A particle in a polyomino of 21 squares

· · A B · · ·
· · C D E F ·
· G H I J K ·
· · · L M N O
P Q R S T · ·
· · · U · · ·

A to U are unit squares. Bound the lowest eigenvalue λ of the continuum −∇² in the lettered region, with ψ = 0 on its walls. How is the kinetic energy shared between the directions?

Bounds, including the ranges in percent, are rounded outwards (lower ones down, upper ones up). Gaps and those ranges come from the printed bounds.

Enlarging the region lowers λ, so the enclosing 7×6 box gives λ ≥ π²(1/49 + 1/36) ≥ 0.4755. Rounding it into a disc of the same area 21 also lowers it (Faber–Krahn), so λ ≥ 2.4048²π/21 ≥ 0.8651. Along a wall-to-wall chord of length ℓ, the kinetic energy is at least π²/ℓ² per unit probability. Summed over the axis-parallel chords through a point, 1/ℓ² is 1/36 + 1/25 = 61/900 in I and S; 1/36 + 1/16 = 13/144 in D and L; 1/25 + 1/16 = 41/400 in J and T; 1/16 + 1/16 = 1/8 in E and M; 1/25 + 1/9 = 34/225 in H and K; 1/16 + 1/9 = 25/144 in C, F and N; and no less in A, B, G, O, P, Q, R and U. So λ ≥ 61π²/900 ≥ 0.6689.

The inscribed 3×3 rectangle DEFIJKLMN gives λ ≤ 2π²/9 ≤ 2.194. A better trial state mixes the normalized ground states of four rectangles, each extended by zero: u₁ on DEFIJKLMN (3×3, level 2.194), u₂ on CDEFHIJK (4×2, level 3.085), u₃ on DEIJLMST (2×4, level 3.085) and u₄ on ABCDHI (2×3, level 3.565). Where they overlap, (∫uᵢuⱼ, ∫∇uᵢ·∇uⱼ) is (0.722, 1.24) for u₁u₂ and u₁u₃; (0.113, −0.384) for u₁u₄; (0.509, 0.629) for u₂u₃; (0.486, 0.834) for u₂u₄; (0.140, −0.385) for u₃u₄. These are rounded to the safe side, and ψ = 10u₁ + 2u₂ + 4u₃ + 5u₄ has ∫ψ² ≥ 266.404 and ∫|∇ψ|² ≤ 491.969, so λ ≤ 1.847.

Hersch's method gives each shared edge its own number p, and adds p∫ψ² over that edge to the energy on one side and −p∫ψ² on the other, which changes nothing in total. Each square then separates into intervals with these Robin coefficients at their ends (∞ at walls), and λ is at least the lowest square's level. The table gives each interval's two coefficients and its ground state, with rounded constants and coordinates measured within the square, and adds up the exact levels, each rounded down.

square | x ends: ground state | y ends: ground state | level ≥
A | (∞, −0.6): sin(1.05x) | (−0.86, ∞): sin(0.639(1−y)) | 1.108 + 0.408 = 1.516
B | (0.6, ∞): sin(1.88(1−x)) | (−1.6, ∞): sinh(1.43(1−y)) | 3.533 − 2.031 = 1.502
C | (∞, −0.6): sin(1.05x) | (−0.2, 0.86): cos(0.631y + 0.31) | 1.108 + 0.398 = 1.506
D | (0.6, 0.33): cos(0.921x − 0.58) | (−0.25, 1.6): sin(0.804(1−y) + 0.47) | 0.848 + 0.645 = 1.493
E | (−0.33, 0.77): sin(0.402(1−x) + 0.48) | (−0.51, ∞): sin(1.15(1−y)) | 0.161 + 1.333 = 1.494
F | (−0.77, ∞): sin(0.812(1−x)) | (−0.7, ∞): sin(0.921(1−y)) | 0.659 + 0.847 = 1.506
G | (∞, −2.91): sinh(2.89x) | (∞, ∞): sin(πy) | −8.365 + 9.869 = 1.504
H | (2.91, −1.26): sinh(1.16x + 0.42) | (∞, 0.2): sin(1.69y) | −1.339 + 2.851 = 1.512
I | (1.26, −0.14): sin(0.824x + 0.58) | (0.67, 0.25): cos(0.906y − 0.64) | 0.678 + 0.820 = 1.498
J | (0.14, 0.72): cos(0.859x − 0.16) | (0.31, 0.51): cos(0.871y − 0.34) | 0.738 + 0.759 = 1.497
K | (−0.72, ∞): sin(0.891(1−x)) | (0.13, 0.7): cos(0.845y − 0.15) | 0.794 + 0.713 = 1.507
L | (∞, −0.23): sin(1.41x) | (0.59, −0.67): cosh(0.699y + 1.2) | 1.985 − 0.488 = 1.497
M | (0.23, 1.03): cos(1.02x − 0.22) | (1.39, −0.31): sin(0.688y + 0.46) | 1.030 + 0.473 = 1.503
N | (−1.03, 2.91): sinh(0.836(1−x) + 0.30) | (∞, −0.13): sin(1.48y) | −0.699 + 2.200 = 1.501
O | (−2.91, ∞): sinh(2.89(1−x)) | (∞, ∞): sin(πy) | −8.365 + 9.869 = 1.504
P | (∞, −2.91): sinh(2.89x) | (∞, ∞): sin(πy) | −8.365 + 9.869 = 1.504
Q | (2.91, −2.89): sinh(2.89x + 2.8) | (∞, ∞): sin(πy) | −8.352 + 9.869 = 1.517
R | (2.89, −2.89): exp(2.89x) | (∞, ∞): sin(πy) | −8.353 + 9.869 = 1.516
S | (2.89, −0.15): sin(1.08x + 0.36) | (2.91, −0.59): sin(0.580y + 0.20) | 1.157 + 0.336 = 1.493
T | (0.15, ∞): sin(1.66(1−x)) | (∞, −1.39): sinh(1.12y) | 2.758 − 1.266 = 1.492
U | (∞, ∞): sin(πx) | (∞, −2.91): sinh(2.89y) | 9.869 − 8.365 = 1.504

Hence λ ≥ 1.492, set by T. Subdividing tightens this. Each row below uses the optimal p on its grid for the lower bound, and Rayleigh–Ritz with piecewise biquadratic functions for the upper one. Graded parts grow as 1:3:5:… from both ends.

parts per side | numbers p | functions | lower | upper | gap/upper | time
1 | 27 | 55 | 1.499 | 1.649 | 9.1% | 9 ms
2 equal | 138 | 277 | 1.556 | 1.634 | 4.8% | 20 ms
4 equal | 612 | 1225 | 1.591 | 1.628 | 2.3% | 60 ms
8 equal | 2568 | 5137 | 1.609 | 1.625 | 0.98% | 0.2 s
8 graded | 2568 | 5137 | 1.6153 | 1.6237 | 0.52% | 0.2 s
16 graded | 10512 | 21025 | 1.6210 | 1.6234 | 0.15% | 0.8 s

The certificate's 1.492 closes 83% of the gap between Faber–Krahn's 0.8651 and the upper bound 1.6234.

Let T be the ground state's kinetic energy along the x axis. Multiplying that term by t is the same as dividing lengths along the axis by √t, and the new level is at most 1.6234 + (t − 1)T.

t | lower | upper | hence
0.25 | 0.8795 | 0.8821 | T ≤ 0.992
0.64 | 1.2975 | 1.3010 | T ≤ 0.906
0.81 | 1.4541 | 1.4579 | T ≤ 0.892
1.21 | 1.7932 | 1.7976 | T ≥ 0.808
1.44 | 1.9751 | 1.9799 | T ≥ 0.799
4 | 3.7036 | 3.7121 | T ≥ 0.693

With 1.6210 ≤ λ ≤ 1.6234, T is 49% to 56% of λ along x (the best trial state has 52.3%).